Bounds on ground-state correlations in the Hubbard model of poly(azomethine)

An infinite chain of CHN units is modelled by one π orbital on each of the sites A (carbon); B (imine nitrogen). Each cell's bonds, with the far end's cell offset in brackets, are of two types:
  α: A–B, with t = 2.6
  β: B–A(1), with t = 2.2
Each site has two bonds.

  H = −Σ_bonds t T_ij + Σ_sites [(U/2) q_i² + ε q_i],

with T_ij = Σ_σ (c†_iσ c_jσ + h.c.) and q_i = n_i − 1. Here U = 6; ε = 0 on A; ε = −1.2 on B. Energies are in eV. There is n = 1 electron per site, and e is the ground-state energy per site. What can be proved about ⟨q(B0)⟩ and ⟨q(B0)²⟩ and about other local means, in any ground state averaged over the translations and point symmetries of H? Sites are named by position, so B1 is site B of cell 1.

Bounds and proved ranges are rounded outwards (lower ends down, upper ends up). Percentages and ratios come from the printed numbers.

Averaging also over spin rotations changes none of the means bounded here. The state's expectation values (moments) have the given density, and obey four more kinds of constraint. Minimizing and maximizing a mean over all symmetric moments that do so is a semidefinite program, whose dual certifies the range.

Positivity: ⟨O†O⟩ ≥ 0 for every O on one bond, and for all linear combinations of the following. Operators are taken from windows: those of radius 0 to 4, counted in bonds, around the site B0 hold 1, 3, 5, 7 and 9 sites. The largest supplies c_i; b_i. That of radius 1 supplies S_i; {n_i, n_i²}; c_i c_i; c†_i c_j; c_i c_j; ñ_i c_j; S_i c_j; c†_i c_j c_j; S_i S_j; c†_i c_j c_k; S_i c_l; ñ_i c_l; S_i b_j; ñ_i ñ_j c_k. Here a pair i, j is a bond; a triple i, j, k is any three connected sites; l is two bonds from i; ñ_i = n_i − 1; b_iσ = (2n_i,−σ − 1)c_iσ; S is the spin. Adjoints and all spin components are included. Positivity is also imposed for all O on the sites A0 B0 A1 and B0 A1 B1. These involve 532 moments and give e ≥ −1.9700.

Energy: a ground state lies below every trial state. Uncorrelated sites, filled at random so as to minimize just the on-site terms, have energy 0. A Hartree–Fock state (local spins up to 0.23, hardly any net spin) gives e ≤ −1.6727. Matrix-product states of bond dimension 16, 40 and 100 give e ≤ −1.8976, −1.9007 and −1.9008. So the moments' energy is held below −1.9008.

Stationarity: ⟨[H, O]⟩ = 0 for every number-conserving O. A search among O of low degree gave 54 independent equations with no new moments, raising the bound to −1.9664. Of six simple examples, the three most violated without stationarity follow. We write P_ij = c†_i↑ c†_i↓ c_j↓ c_j↑ + h.c., X_ij = Σ_σ (c†_iσ c_jσ + h.c.)(n_i,−σ − ½), Y_ij = Σ_σ (c†_iσ c_jσ + h.c.)(n_i,−σ − n_j,−σ)², S_ij = ½ c†_i σ c_j + h.c. (σ being the Pauli matrices) and R_kij = c†_k↑ c†_k↓ (c_i↓ c_j↑ + c_j↓ c_i↑) + h.c.
O = Σ_σ c†_iσ c_jσ − h.c., with i = B1, j = A1, gives after merging equivalent terms
  −5.2⟨q(A1)⟩ + 5.2⟨q(B1)⟩ − 1.2⟨T(A1,B1)⟩ − 6⟨X(A1,B1)⟩ + 6⟨X(B1,A1)⟩ − 2.2⟨T(A1,A2)⟩ + 2.2⟨T(B0,B1)⟩ = 0.
From the best trial state's unrounded means these terms are about 0.39, 0.39, −1.80, 0.58, 0.58, −0.07 and −0.07, which cancel to two decimals. Without stationarity, the moments found at the lowest and highest ⟨q(B0)⟩ make it −2.93 and 2.74.
O = Σ_σ c†_iσ c_jσ − h.c., with i = A1, j = B0, gives after merging equivalent terms
  4.4⟨q(A0)⟩ − 4.4⟨q(B0)⟩ + 2.6⟨T(A0,A1)⟩ + 1.2⟨T(B0,A1)⟩ − 6⟨X(B0,A1)⟩ + 6⟨X(A1,B0)⟩ − 2.6⟨T(B0,B1)⟩ = 0.
From the best trial state's unrounded means these terms are about −0.331, −0.331, 0.088, 0.930, −0.222, −0.222 and 0.088, which cancel to three decimals. Without stationarity, the moments found at the lowest and highest ⟨q(B0)⟩ make it 2.08 and −1.96.
O = Σ_σ (n_i,−σ − ½) c†_iσ c_jσ − h.c., with i = A1, j = B1, gives after merging equivalent terms
  −2.6 + 5.2⟨q(A1)²⟩ − 2.6⟨q(A1) q(B1)⟩ + 10.4⟨S(A1)·S(B1)⟩ + 5.2⟨P(A1,B1)⟩ + 1.2⟨X(A1,B1)⟩ + 3⟨Y(A1,B1)⟩ + 2.2⟨X(A1,A2)⟩ − 1.1⟨q(A1) T(B0,B1)⟩ + 4.4⟨S(A1)·S(B0,B1)⟩ + 2.2⟨R(A1,B0,B1)⟩ = 0.
From the best trial state's unrounded means these terms are about −2.6000, 1.6376, 0.5207, −4.1033, 0.9951, −0.1165, 3.9207, −0.0047, 0.2744, −1.0765 and 0.5525, which cancel to four decimals. Without stationarity, the moments found at the lowest and highest ⟨q(B0)⟩ make it 0.04 and 0.38.

Stability: the state is a ground state of H − μN for some chemical potential μ, so ⟨O†[H − μN, O]⟩ ≥ 0. This is imposed for linear combinations of one-site operators from the window of radius 1. Since μ is unknown, they have to conserve N. For Hermitian O it is the sum rule ⟨[O, [H, O]]⟩ ≥ 0:
  O = q(B0) gives 2.6⟨T(A0,B0)⟩ + 2.2⟨T(B0,A1)⟩ ≥ 0.

The table has the proved ranges as constraints are added, and then as some are weakened again.
constraints | ⟨q(B0)⟩ | ⟨q(B0)²⟩ | seconds
single bonds and energy | −0.534 to 0.659 | 0.047 to 0.762 | 0.2
positivity and energy | −0.057 to 0.205 | 0.210 to 0.408 | 4
+ stationarity | 0.033 to 0.115 | 0.275 to 0.362 | 4
+ stability | 0.033 to 0.115 | 0.275 to 0.362 | 4
all four, with the mean-field ceiling −1.6727 | −0.037 to 0.194 | 0.225 to 0.444 | 4
no energy ceiling | −0.407 to 0.430 | 0.000 to 1.000 | 3
no energy ceiling and no stability | −0.608 to 0.486 | 0.000 to 1.000 | 3
For ⟨q(B0)⟩, stationarity narrows the range by 69%. With no ceiling it is 10 times as wide, and there stability cuts 23% of the range. For ⟨q(B0)²⟩, stationarity narrows the range by 56%. With no ceiling it is 11 times as wide.

With all constraints, the proved ranges are these, beside uncertified values.
mean | bonds apart | proved range | best trial state | mean field
⟨q(B0)⟩ | 0 | 0.033 to 0.115 | 0.075 | 0.078
⟨q(A0)⟩ | 0 | −0.115 to −0.033 | −0.075 | −0.078
⟨q(B0)²⟩ | 0 | 0.275 to 0.362 | 0.315 | 0.395
⟨q(A0)²⟩ | 0 | 0.273 to 0.368 | 0.315 | 0.395
⟨T(A0,B0)⟩ | 1 | 1.132 to 1.569 | 1.499 | 1.333
⟨T(B0,A1)⟩ | 1 | 0.683 to 1.195 | 0.775 | 0.979
⟨T(A0,A1)⟩ | 2 | −0.154 to 0.211 | 0.034 | 0.003
⟨S(A0)·S(B0)⟩ | 1 | −0.434 to −0.217 | −0.395 | −0.221
⟨S(B0)·S(A1)⟩ | 1 | −0.305 to −0.058 | −0.111 | −0.144
⟨S(A0)·S(A1)⟩ | 2 | −0.028 to 0.116 | 0.043 | 0.056
⟨q(A0) q(B0)⟩ | 1 | −0.224 to −0.122 | −0.200 | −0.229
⟨q(B0) q(A1)⟩ | 1 | −0.150 to −0.039 | −0.069 | −0.126
⟨q(A0) q(A1)⟩ | 2 | −0.064 to 0.046 | −0.005 | −0.003
⟨P(A0,B0)⟩ | 1 | 0.118 to 0.211 | 0.191 | 0.222
⟨P(B0,A1)⟩ | 1 | 0.036 to 0.136 | 0.063 | 0.120
⟨P(A0,A1)⟩ | 2 | −0.087 to 0.056 | −0.011 | −0.009

The sign of the spin correlation is antiferromagnetic for ⟨S(A0)·S(B0)⟩ and ⟨S(B0)·S(A1)⟩, and left open for ⟨S(A0)·S(A1)⟩. The ranges prove, for instance, ⟨q(B0)⟩ > ⟨q(A0)⟩. They exclude the mean-field value of ⟨q(B0)²⟩, ⟨q(A0)²⟩, ⟨q(A0) q(B0)⟩ and ⟨P(A0,B0)⟩. The energy itself is known to 3.5% of the 1.9008 gained over the uncorrelated sites: −1.9664 ≤ e ≤ −1.9008 eV.